Casimir bounds for a Heisenberg magnet on an infinite decorated chain of three sites per cell

Site i has spin sᵢ and spin vector Sᵢ (ħ = 1). H is the sum of h over all shifts of the site numbers by multiples of 3. Enclose the ground-state energy per cell, e₀, for
  (a) h = S₁·S₂ + S₁·S₅ + S₂·S₃ + 4S₃·S₄, with all spins 1/2
  (b) h = S₁·S₂ + S₁·S₅ + 3S₂·S₃ + 3S₃·S₄, with spin 3/2 on site 1; 1/2 on sites 2 and 3
  (c) h = 2S₁·S₂ + S₁·S₅ + 2S₂·S₃ + S₃·S₄, with spin 1/2 on sites 1 and 2; 1 on site 3
  (d) h = S₁·S₂ + S₁·S₅ + S₂·S₃ + S₃·S₄, with spin 1/2 on sites 1 and 2; 3/2 on site 3

Bounds are rounded outwards (lower ones down, upper ones up). Percentages come from the rounded numbers as printed.

(a) Giving each term its own lowest eigenvalue, e₀ ≥ −21/4. Larger blocks can do better, and the addition of angular momenta solves some of them. Translates of a term count as the same term.

If the spins of two groups of sites add up to p ≥ q, the scalar product of their spin vectors is at least −q(p + 1). Allowing stars (a site with some of its neighbours), write h as the sum of the left sides in
  2S₄·S₃ ≥ −2·(1/2)·(3/2) = −3/2
  S₄·(S₃ + S₅ + S₈) ≥ −(1/2)·(5/2) = −5/4
  S₃·(S₂ + S₄) ≥ −(1/2)·2 = −1
The shared terms add up: 2 + 1 + 1 = 4 for S₃·S₄. So e₀ ≥ −15/4 = −3.75.

For an upper bound, take the state, repeated every three sites, with
  the singlet S₃·S₄ = −3/4
  S₂ᶻ = 1/2
A bond between separate factors of the state gives ⟨Sᵢᶻ⟩⟨Sⱼᶻ⟩. This gives ⟨h⟩ = 4·(−3/4) = −3.

Hence −3.75 ≤ e₀ ≤ −3, a gap of 25% of the trial energy's depth below the spectrum's mean (at 0). A ring of 12 sites gives −3.262 (uncertified).

(b) Term by term, e₀ ≥ −17/2.

Allowing stars, write h as the sum of the left sides in
  S₄·S₃ ≥ −5/4
  S₅·(S₁ + S₄ + S₆) ≥ −(1/2)·(9/2) = −9/4
  2S₃·(S₂ + S₄) ≥ −2·(1/2)·3 = −3
Here 1 + 2 = 3 for S₃·S₄, S₂·S₃. So e₀ ≥ −13/2 = −6.5.

For an upper bound, take the state, repeated every three sites, with
  S₄ and S₃ + S₅ (spin 1) coupled to spin 1/2 up, with scalar product −5/2 and ⟨S₃ᶻ⟩ = ⟨S₅ᶻ⟩ = −1/6, ⟨S₄ᶻ⟩ = 5/6
In a group of sites at its largest spin p, Sᵢ acts as sᵢ/p times the group's spin, and an inner bond gives sᵢsⱼ. The moments follow from a rule: if spins p and q are coupled to total spin S with Sᶻ = S, the first has the mean z component [S(S+1) + p(p+1) − q(q+1)]/(2S + 2). This gives ⟨h⟩ = −5/4 + (5/6)·(−1/6) + 3·(−1/6)·(−1/6) + 3·(−5/4) = −91/18 ≤ −5.0555.

Hence −6.5 ≤ e₀ ≤ −5.0555, a gap of 29% of the trial energy's depth below the spectrum's mean (at 0). A ring of 9 sites gives −5.560.

(c) Term by term, e₀ ≥ −21/4.

Allowing stars, write h as the sum of the left sides in
  (1/2)S₄·(S₃ + S₅ + S₈) ≥ −(1/2)·(1/2)·3 = −3/4
  S₂·(S₁ + S₃) ≥ −5/4
  (1/2)S₅·(S₁ + S₄ + S₆) ≥ −3/4
  (1/2)S₃·(S₂ + S₄) ≥ −(1/2)·1·2 = −1
Here 1/2 + 1/2 = 1 for S₃·S₄, S₁·S₅; 1/2 + 1 + 1/2 = 2 for S₁·S₂; 1 + 1/2 + 1/2 = 2 for S₂·S₃. So e₀ ≥ −15/4 = −3.75.

For an upper bound, take the state, repeated every three sites, with
  S₂ + S₄ (spin 1) and S₃ coupled to spin 0, with scalar product −2
This gives ⟨h⟩ = 2·(−1) − 1 = −3.

Hence −3.75 ≤ e₀ ≤ −3, a gap of 25% of the trial energy's depth below the spectrum's mean (at 0). A ring of 9 sites gives −3.280.

(d) Term by term, e₀ ≥ −4.

Allowing stars, write h as the sum of the left sides in
  (1/2)S₄·(S₃ + S₅ + S₈) ≥ −(1/2)·(1/2)·(7/2) = −7/8
  (1/2)S₅·(S₁ + S₄ + S₆) ≥ −7/8
  (1/2)S₃·(S₂ + S₄) ≥ −(1/2)·1·(5/2) = −5/4
Here 1/2 + 1/2 = 1 for S₃·S₄, S₁·S₂, S₁·S₅, S₂·S₃. So e₀ ≥ −3.

For an upper bound, take the state, repeated every six sites, with
  S₃ and S₂ + S₄ (spin 1) coupled to spin 1/2 up, with scalar product −5/2 and ⟨S₂ᶻ⟩ = ⟨S₄ᶻ⟩ = −1/6, ⟨S₃ᶻ⟩ = 5/6
  S₆ and S₅ + S₇ (spin 1) coupled to spin 1/2 down, with scalar product −5/2 and ⟨S₅ᶻ⟩ = ⟨S₇ᶻ⟩ = 1/6, ⟨S₆ᶻ⟩ = −5/6
Two cells give e₀ ≤ [(1/6)·(−1/6) + (1/6)·(1/6) − 5/4 − 5/4 + (−1/6)·(1/6) + (−1/6)·(−1/6) − 5/4 − 5/4]/2 = −5/2 = −2.5.

Hence −3 ≤ e₀ ≤ −2.5, a gap of 20% of the trial energy's depth below the spectrum's mean (at 0). A ring of 9 sites gives −2.669.